Weighted clusters for the spin-1/2 Heisenberg model on a bond-depleted square lattice, J = (0.3, 0.4, −1)

Spins 1/2 sit on an infinite square lattice with 1/4 of its bonds removed. Its 2D cell has four sites (A, B1, B2, C), and B1(1,0) is B1 shifted by (1,0) cells. Each cell's six bonds form three symmetry classes:
class 1, J₁ = 0.3: A–B1, A–B2 (making three-site paths)
class 2, J₂ = 0.4: B1–C, B2–C (making three-site paths)
class 3, J₃ = −1: A–B1(1,0), A–B2(0,1) (making three-site paths)
H = Σ J Sᵢ·Sⱼ counts each bond once, with ħ = 1. Bound the ground-state energy per site, e.

Bounds are rounded outwards (lower ones down, upper ones up). Unless stated otherwise, gaps and percentages come from the printed numbers.

Let c₁, c₂, c₃ be the means of ⟨S·S⟩ over each class. Then e = 0.15 c₁ + 0.2 c₂ − 0.5 c₃. Adding angular momenta shows −c₃ ≥ −1/4 on a bond, c₁ + c₂ ≥ −1 on a two-arm star (B1, A, C) and 2c₂ ≥ −1 on a two-arm star (C, B1, B2). Multiplying by 0.5, 0.15 and 0.025 and summing gives e ≥ −0.3000.

Any state bounds e from above. These repeat a unit along the given cell vectors, perhaps with commuting or disjoint gates on top, so that interval arithmetic can evaluate them on the infinite lattice.
optimized unit | repeated by | e ≤
eight unentangled spins | (1,1) (1,−1) | −0.2125 + 10⁻⁶
eight spins with 12 commuting gates exp(−iθSᶻSᶻ), one a bond, in local axes | (1,1) (1,−1) | −0.2390
one 16-site cluster | (2,0) (0,2) | −0.2435
one 16-site cluster joined by four 4-site gates | (2,2) (1,−1) | −0.2455

For Anderson's cluster bound, spread one cell's total couplings, 0.6 for c₁, 0.8 for c₂ and −2 for c₃, over the matching terms in a cluster, to make an operator W. Averaged over its symmetry copies, ⟨W⟩ = 4e in the ground state, so e ≥ λ/4 for its lowest eigenvalue λ. The weights can be tuned, and other terms added with weights that cancel over equivalent places, since neither changes that average. These are five of 46 clusters tried with tuned weights, each the best trade-off of bound and simplicity in its size range, except V, picked as a weaker contrast:
I, A with two of its four neighbours and three further sites: A, B1, B2, C, A(−1,0), A(0,−1)
II, A with two of its four neighbours and five further sites: A, B1, B2, C, A(−1,0), A(0,−1), B1(1,−1), B2(−1,1)
III, a class-2 bond with its three neighbours and six further sites: B1, C, A, B2, A(−1,0), B2(−1,0), A(0,−1), B2(−1,1), B1(−1,0), B1(1,0), C(−1,0)
IV, B1 with its three neighbours and nine further sites: B1, A(−1,0), A, C, B2, B2(−1,0), B2(−1,1), B2(0,1), B1(−1,0), B1(1,0), C(−1,0), A(−1,−1), A(0,−1)
V, an octagon with four of its nine neighbours and one further site: A, B1, A(−1,0), B2(−1,1), A(−1,1), B1(0,1), C(0,1), B2(0,1), B1(−1,0), B2(−1,0), C(−1,0), B2, B1(−1,1)

The table has certified lower bounds on e, with the number of free weights in brackets. The gap is from a row's best bound to the best trial state's energy, relative to that energy's magnitude, 0.2455.
cluster | sites | bonds by class | equal weights | tuned weights | added pair terms | added four-site terms | gap | seconds
I | 6 | 2+2+2 | −0.2666 | none free | none free | none free | 8.6% | <0.1
II | 8 | 2+2+4 | −0.2705 | −0.2660 (1) | none free | none free | 8.4% | 0.2
III | 11 | 4+4+4 | −0.2678 | −0.2621 (9) | −0.2606 (21) | not run | 6.2% | 0.7
IV | 13 | 4+4+6 | −0.2650 | −0.2607 (11) | −0.2568 (38) | not run | 4.6% | 9
V | 13 | 6+4+4 | −0.2725 | −0.2682 (4) | −0.2644 (11) | not run | 7.7% | 2
On IV, tuned weights close 22% of the gap from −0.2650 and added pair terms 20%. The 11 sites of III beat the 13 of V by 0.0038.

Number the sites of IV from 1 to 13. Each row's terms share its weight evenly.
for | terms | equal weight | mean in a ground state of that W | tuned weight
c₁ | 1–3 | 0.15 | −0.359 | 0.21
c₁ | 2–6 | 0.15 | −0.402 | 0.16
c₁ | 2–9 | 0.15 | −0.377 | 0.12
c₁ | 3–5 | 0.15 | −0.388 | 0.11
c₂ | 1–4 | 0.2 | −0.455 | 0.37
c₂ | 4–5 | 0.2 | −0.445 | 0.27
c₂ | 6–11 | 0.2 | −0.424 | 0.1
c₂ | 9–11 | 0.2 | −0.517 | 0.06
c₃ | 1–2 | −1/3 | 0.197 | −1.04
c₃ | 2–7 | −1/3 | 0.240 | −0.14
c₃ | 3–8 | −1/3 | 0.241 | −0.14
c₃ | 3–10 | −1/3 | 0.241 | −0.14
c₃ | 5–13 | −1/3 | 0.235 | −0.37
c₃ | 6–12 | −1/3 | 0.232 | −0.17
Equal weights let c₃ be 0.197 on 1–2 but 0.241 on the equivalent 3–8. Tuning gives these two terms the weights −1.0 and −0.14, and both means become 0.229 in a mixture of the tuned W's lowest states. For total Sᶻ = 1/2, 3/2, 5/2, 7/2, 9/2, W's lowest levels are −1.0427, −1.0259, −0.9942, −0.9215, −0.8029, and no other sector goes below the least of them. With these rounded weights, interval Cholesky factorization proves W ≥ −1.0427, so e ≥ −0.2607.

That optimum still tells apart operators that the lattice makes equivalent. Added terms equalize the sets (a), (b) and (c) in turn, each the best of up to four tried, using six of the 27 further free weights.
set | added terms | mean just before its turn | weight
(a) | S·S on 1–12 | −0.221 | 0.0577
(a) | S·S on 2–8 | −0.245 | 0.0101
(a) | S·S on 5–12 | −0.222 | −0.0212
(a) | S·S on 10–13 | −0.383 | −0.0466
(b) | S·S on 2–10 | −0.274 | 0.0411
(b) | S·S on 7–12 | −0.358 | −0.0042
(b) | S·S on 8–13 | −0.399 | −0.0369
(c) | S·S on 1–7 | 0.204 | −0.1135
(c) | S·S on 8–10 | 0.249 | 0.1135
The 14 earlier weights are now 0.2506, 0.1127, 0.1, 0.1367, 0.4235, 0.2806, 0.0545, 0.0414, −0.9273, 0.0204, −0.304, −0.2814, −0.4366, −0.0711. With this rounding, W ≥ −1.0328, so e ≥ −0.2582, a gain of 0.0025. With unrounded weights, the three steps bring 43%, 24% and 33% of the gain. The table's −0.2568 comes from a separate certificate, with all 38 free weights tuned to seven decimals.

The best lower bound is the table's entry for IV with added pair terms, whose certificate isn't printed. So −0.2568 ≤ e ≤ −0.2455, which is 0.0330 to 0.0443 below the unentangled state's −0.2125. Quantum Monte Carlo on 1024 sites at temperature 1/40 gives an uncertified −0.2489 ± 0.0001, 70% of the way from the lower bound to the upper.
uncertified mean | optimum of cluster IV | best trial state | difference × coefficient in e
c₁ | −0.3564 | −0.3131 | 0.0065
c₂ | −0.4464 | −0.4395 | 0.0014
c₃ | 0.2279 | 0.2213 | 0.0033
The last column adds up to 0.0112, which differs from cluster IV's gap of 0.0113 owing to rounding.

Retuning cluster IV, without added terms, at other values of J₂ gives these bounds, beside its uncertified means:
J₂ | e ≥ | c₁ | c₂ | c₃
−0.2 | −0.2048 | −0.40 | 0.24 | 0.24
0 | −0.1818 | −0.41 | 0.01 | 0.24
0.2 | −0.2172 | −0.38 | −0.42 | 0.24
0.6 | −0.3062 | −0.38 | −0.46 | 0.22
0.8 | −0.3529 | −0.38 | −0.47 | 0.22
1.2 | −0.4482 | −0.38 | −0.48 | 0.21
Used as a trial state at another J₂, the original ground state has energy e + (0.5 c₂)(J₂ − 0.4), which can't be below that row's bound. Since e ≤ −0.2455, J₂ = 1.2 gives c₂ ≥ (−0.4482 + 0.2455)/0.4 ≥ −0.507 and J₂ = 0 gives c₂ ≤ (−0.1818 + 0.2455)/(−0.2) ≤ −0.318.